Blume–Capel model on the maple-leaf lattice, with J₁, J₁′, J₁″, J₂′ and D

The infinite maple-leaf lattice consists of the integer points (x, y) with x + 3y not divisible by 7, with metric R² = x² + xy + y². Each site has a spin S = 0 or ±1, and H = Σ J SᵢSⱼ + Σ D Sᵢ², counting each pair once, with couplings labelled by symmetry class.

class | R² | example | pairs per site
1 | 1 | (1,0) to (2,0) | 1
1′ | 1 | (1,0) to (0,1) | 1
1″ | 1 | (0,1) to (1,1) | 1/2
2′ | 3 | (2,0) to (0,1) | 1

Bound the ground-state energy per site, E₀, for (J₁, J₁′, J₁″, J₂′, D) = (5, −4, −1, 4, 4), (4, 1, −2, −1, 2), (8, −3, 4, −8, 9) and (4, 3, −3, 1, 2).

With spatial averages Q = ⟨S²⟩ and C = ⟨SᵢSⱼ⟩, the energy per site is E = J₁C₁ + J₁′C₁′ + (1/2)J₁″C₁″ + J₂′C₂′ + DQ. An inequality that holds in every state of a small cluster can be averaged over all the cluster's symmetry images. That makes it a linear constraint on these moments in any configuration, periodic or not. Below, a, b, c, … are the values on a cluster's sites, in order, and brackets give the classes of their pairs. Each step adds a constraint that the last optimum violates, and minimizes E again. The steps were picked from a wider search, with the final certificate known.

For (5, −4, −1, 4, 4), E = 4Q + 5C₁ − 4C₁′ − (1/2)C₁″ + 4C₂′. Term by term, E ≥ −27/2 at the moments (Q, C₁, C₁′, C₁″, C₂′) = (0, −1, 1, 1, −1).
On the pair a (1,0), b (0,1) [in class 1′], the integer N = b−a has ⟨N⟩ = 0 and ⟨N²⟩ = 2Q − 2C₁′, so N(N−1) ≥ 0 gives L₁ = Q − C₁′ ≥ 0. It was −1 at the last optimum; now linear programming gives E ≥ −19/2 at (0, −1, 0, 1, −1).
On the equilateral triangle a (1,0), b (0,1), c (1,1) [ac in class 1; ab in 1′; bc in 1″], (2a−3b+c)(2a−3b+c−1) ≥ 0 gives L₂ = 7Q + 2C₁ − 6C₁′ − 3C₁″ ≥ 0. It was −5; now E ≥ −53/6 at (1, −1, 1, −1/3, −1).
On (1,0), (2,0), (1,1) [all pairs in class 1], ab + ac + bc ≥ −1 in all 3³ states, so L₃ = 1 + 3C₁ ≥ 0. It was −2; now E ≥ −103/18 at (1, −1/3, 1, 1/9, −1).
On (1,0), (2,0), (0,1) [ab in 1; ac in 1′; bc in 2′], a² + c² − ab − 2ac + bc ≥ 0 in all 3³ states, so L₄ = 2Q − C₁ − 2C₁′ + C₂′ ≥ 0. It was −2/3; now E ≥ −85/18 at (1, −1/3, 2/3, 7/9, −1).
On the sites of L₂, −ab + ac − bc ≥ −1 in all 3³ states, so L₅ = 1 + C₁ − C₁′ − C₁″ ≥ 0. It was −7/9; now E ≥ −37/8 at (5/12, −1/3, 1/12, 7/12, −1).
On (2,0), (0,1), (1,1) [ac in 1; bc in 1″; ab in 2′], a² + b² + 2ab + ac + bc ≥ 0 in all 3³ states, so L₆ = 2Q + C₁ + C₁″ + 2C₂′ ≥ 0. It was −11/12; now E ≥ −23/6 at (1, −1/3, 7/9, −1/9, −7/9).
On the sites of L₄, −ab − ac + bc ≥ −1 in all 3³ states, so L₇ = 1 − C₁ − C₁′ + C₂′ ≥ 0. It was −2/9; now E ≥ −11/3 at (5/6, −1/3, 2/3, 0, −2/3).
The certificate is E + 11/3 = (7/6)L₃ + (3/4)L₄ + (7/4)L₅ + (5/4)L₆ + (3/4)L₇, in which no term is negative. From above, a search of periodic cells suggests S = 0 where x − 4y ≡ 3, 6, 12 mod 21; S = −1 for 1, 4, 5, 16, 17, 20; otherwise S = +1 (18-site cell). Per cell SᵢSⱼ sums to −6 over 18, 12 over 18, 0 over 9 and −12 over 18 pairs, which matches the optimum, so E₀ = −11/3.
Relative to the ordering energy (a uniformly random configuration’s energy minus this one’s), 8/3 + 11/3 = 19/3, the gap went 155%, 92%, 82%, 32%, 17%, 15%, 2.6%, 0, and dropping one constraint reopens it to 13% (L₃), 2.6% (L₄), 12% (L₅), 15% (L₆) or 2.6% (L₇). For general couplings the multipliers are (2J₁ − 4J₁′ + 3J₁″ − 2J₂′ − 2D)/6 on L₃, (J₁″ + D − 2J₁′ − 2J₂′)/4 on L₄, (2J₁′ − 3J₁″ + 2J₂′ + D)/4 on L₅, (2J₁′ − J₁″ + 2J₂′ + D)/4 on L₆ and (J₁″ + 2J₂′ − 2J₁′ − 3D)/4 on L₇. Varying D alone, the proof holds for 1 ≤ D ≤ 5. Below 1 the structure is beaten by S = −1 where 2x − y ≡ 1, 3, 4, 6, 9, 12 mod 14; otherwise S = +1 (12-site cell), with moments (1, −1/3, 1/3, 1/3, −1).

For (4, 1, −2, −1, 2), E = 2Q + 4C₁ + C₁′ − C₁″ − C₂′. With L₁ to L₇, E ≥ −13/3 at (0, −1/3, −1, 1, 1).
On (0,1), (1,1) [in class 1″], (a−b)(a−b−1) ≥ 0 gives L₈ = Q − C₁″ ≥ 0. It was −1; now E ≥ −10/3 at (0, −1/3, −1, 0, 1).
On (2,0), (0,1) [in class 2′], (b−a)(b−a−1) ≥ 0 gives L₉ = Q − C₂′ ≥ 0. It was −1; now E ≥ −7/3 at (1/15, −1/3, −1, 1/15, 1/15).
On the sites of L₁, b² + ab ≥ 0 in all 3² states, so L₁₀ = Q + C₁′ ≥ 0. It was −14/15, but (1, −1/3, −1, 1, 1) still reaches −7/3.
On the sites of L₆, (a−2b+c)(a−2b+c−1) ≥ 0 gives L₁₁ = 3Q + C₁ − 2C₁″ − 2C₂′ ≥ 0. It was −4/3; now E ≥ −5/3 at (1, −1/3, −1, 1, 1/3).
On the sites of L₆, −ab + ac − bc ≥ −1 in all 3³ states, so L₁₂ = 1 + C₁ − C₁″ − C₂′ ≥ 0. It was −2/3; now E ≥ −13/9 at (5/9, −1/3, −5/9, 5/9, 1/9).
On the sites of L₃, a² + b² + c² + 2ab + 2ac + 2bc ≥ 0 in all 3³ states, so L₁₃ = Q + 2C₁ ≥ 0. It was −1/9; now E ≥ −4/3 at (2/3, −1/3, −2/3, 2/3, 0).
The certificate is E + 4/3 = (1/3)L₃ + L₁₀ + L₁₂ + L₁₃. Take S = −1 where x − 4y ≡ 1, 4, 10, 13, 16, 19 mod 21; S = +1 for 5, 9, 15, 17, 18, 20; otherwise S = 0 (18-site cell). Per cell SᵢSⱼ sums to −6 over 18, −12 over 18, 3 over 9 and 6 over 18 pairs, and the moments are (2/3, −1/3, −2/3, 1/3, 1/3), so E₀ = −4/3.
Relative to the ordering energy, 4/3 + 4/3 = 8/3, the gap went 113%, 75%, 38%, 38%, 13%, 4.2%, 0, and dropping one constraint reopens it to 6.3% (L₃), 14% (L₁₀), 13% (L₁₂) or 4.2% (L₁₃). The simpler choice of S = −1 where 2x − y ≡ 1, 2, 5, 6, 10, 11 mod 14; otherwise S = +1 (12-site cell) has moments (1, −1/3, −1, 1/3, 1/3), so the certificate's nonzero term is L₁₃ = 1/3, and it lies 1/3 above the lower bound.

For (8, −3, 4, −8, 9), E = 9Q + 8C₁ − 3C₁′ + 2C₁″ − 8C₂′. With L₁ to L₁₃, E ≥ −20/3 at (1, −1/3, 1, −1, 1).
On the sites of L₄, (a+2b−3c)(a+2b−3c−1) ≥ 0 gives L₁₄ = 7Q + 2C₁ − 3C₁′ − 6C₂′ ≥ 0. It was −8/3; now E ≥ −4 at (2/3, −1/3, 0, −1, 2/3).
On the sites of L₄, b² + c² + ab − ac − 2bc ≥ 0 in all 3³ states, so L₁₅ = 2Q + C₁ − C₁′ − 2C₂′ ≥ 0. It was −1/3; now E ≥ −3 at (2/3, −1/3, −1/3, −1, 2/3).
On the sites of L₂, b² + c² + ab + ac + 2bc ≥ 0 in all 3³ states, so L₁₆ = 2Q + C₁ + C₁′ + 2C₁″ ≥ 0. It was −4/3; now E ≥ −2 at (1, −1/3, 1/3, −1, 2/3).
On the sites of L₆, −ab − ac + bc ≥ −1 in all 3³ states, so L₁₇ = 1 − C₁ + C₁″ − C₂′ ≥ 0. It was −1/3; now E ≥ −11/6 at (5/6, −1/3, 2/3, −1, 1/3).
The certificate is E + 11/6 = (4/3)L₃ + (15/4)L₁₅ + (3/4)L₁₆ + (1/2)L₁₇. Take S = 0 where 2x − y ≡ 1, 6 mod 14; S = −1 for 2, 3, 8, 11, 12; otherwise S = +1 (12-site cell). Per cell SᵢSⱼ sums to −4 over 12, 0 over 12, −4 over 6 and 8 over 12 pairs, and the moments are (5/6, −1/3, 0, −2/3, 2/3), so E₀ = −11/6.
Relative to the ordering energy, 6 + 11/6 = 47/6, the gap went 62%, 28%, 15%, 2.1%, 0, and dropping one constraint reopens it to 8.5% (L₃), 17% (L₁₅), 6.4% (L₁₆) or 2.1% (L₁₇). The simpler choice of S = −1 where 2x − y ≡ 2, 3 mod 7; S = +1 for 4, 5; otherwise S = 0 (6-site cell) has moments (2/3, −1/3, 1/3, −2/3, 1/3), so the certificate's nonzero term is L₁₇ = 1/3, and it lies (1/2)·(1/3) = 1/6 above the lower bound.

For (4, 3, −3, 1, 2), E = 2Q + 4C₁ + 3C₁′ − (3/2)C₁″ + C₂′. With L₁ to L₁₇, E ≥ −29/6 at (1, −1/3, −1, 1, −1).
On the sites of L₄, ab + ac + bc ≥ −1 in all 3³ states, so L₁₈ = 1 + C₁ + C₁′ + C₂′ ≥ 0. It was −4/3; now E ≥ −3 at (2/3, −1/3, −2/3, 2/3, 0).
On the sites of L₂, a² + b² + 2ab − ac − bc ≥ 0 in all 3³ states, so L₁₉ = 2Q − C₁ + 2C₁′ − C₁″ ≥ 0. It was −1/3; now E ≥ −49/18 at (7/9, −1/3, −5/9, 7/9, −1/9).
On the sites of L₆, b² + c² − ab + ac − 2bc ≥ 0 in all 3³ states, so L₂₀ = 2Q + C₁ − 2C₁″ − C₂′ ≥ 0. It was −2/9; now E ≥ −8/3 at (5/6, −1/3, −2/3, 2/3, 0).
The certificate is E + 8/3 = (11/12)L₃ + (1/4)L₁₂ + (3/2)L₁₈ + (3/4)L₁₉ + (1/4)L₂₀. Take S = 0 where 2x − y ≡ 1, 6 mod 14; S = +1 for 2, 5, 10, 11; otherwise S = −1 (12-site cell). Per cell SᵢSⱼ sums to −4 over 12, −8 over 12, 4 over 6 and 0 over 12 pairs, which matches the optimum, so E₀ = −8/3.
Relative to the ordering energy, 4/3 + 8/3 = 4, the gap went 54%, 8.3%, 1.4%, 0, and dropping one constraint reopens it to 3.5% (L₃), 1.4% (L₁₂), 29% (L₁₈), 4.2% (L₁₉) or 1.4% (L₂₀). As Q = 5/6 + (5/12)L₃ − (3/4)L₁₂ − (1/2)L₁₈ + (1/4)L₁₉ + (1/4)L₂₀, any configuration within ε of E₀ has 5/6 − 3ε ≤ Q ≤ 5/6 + ε.

The searches whose results were kept took 0.3 s.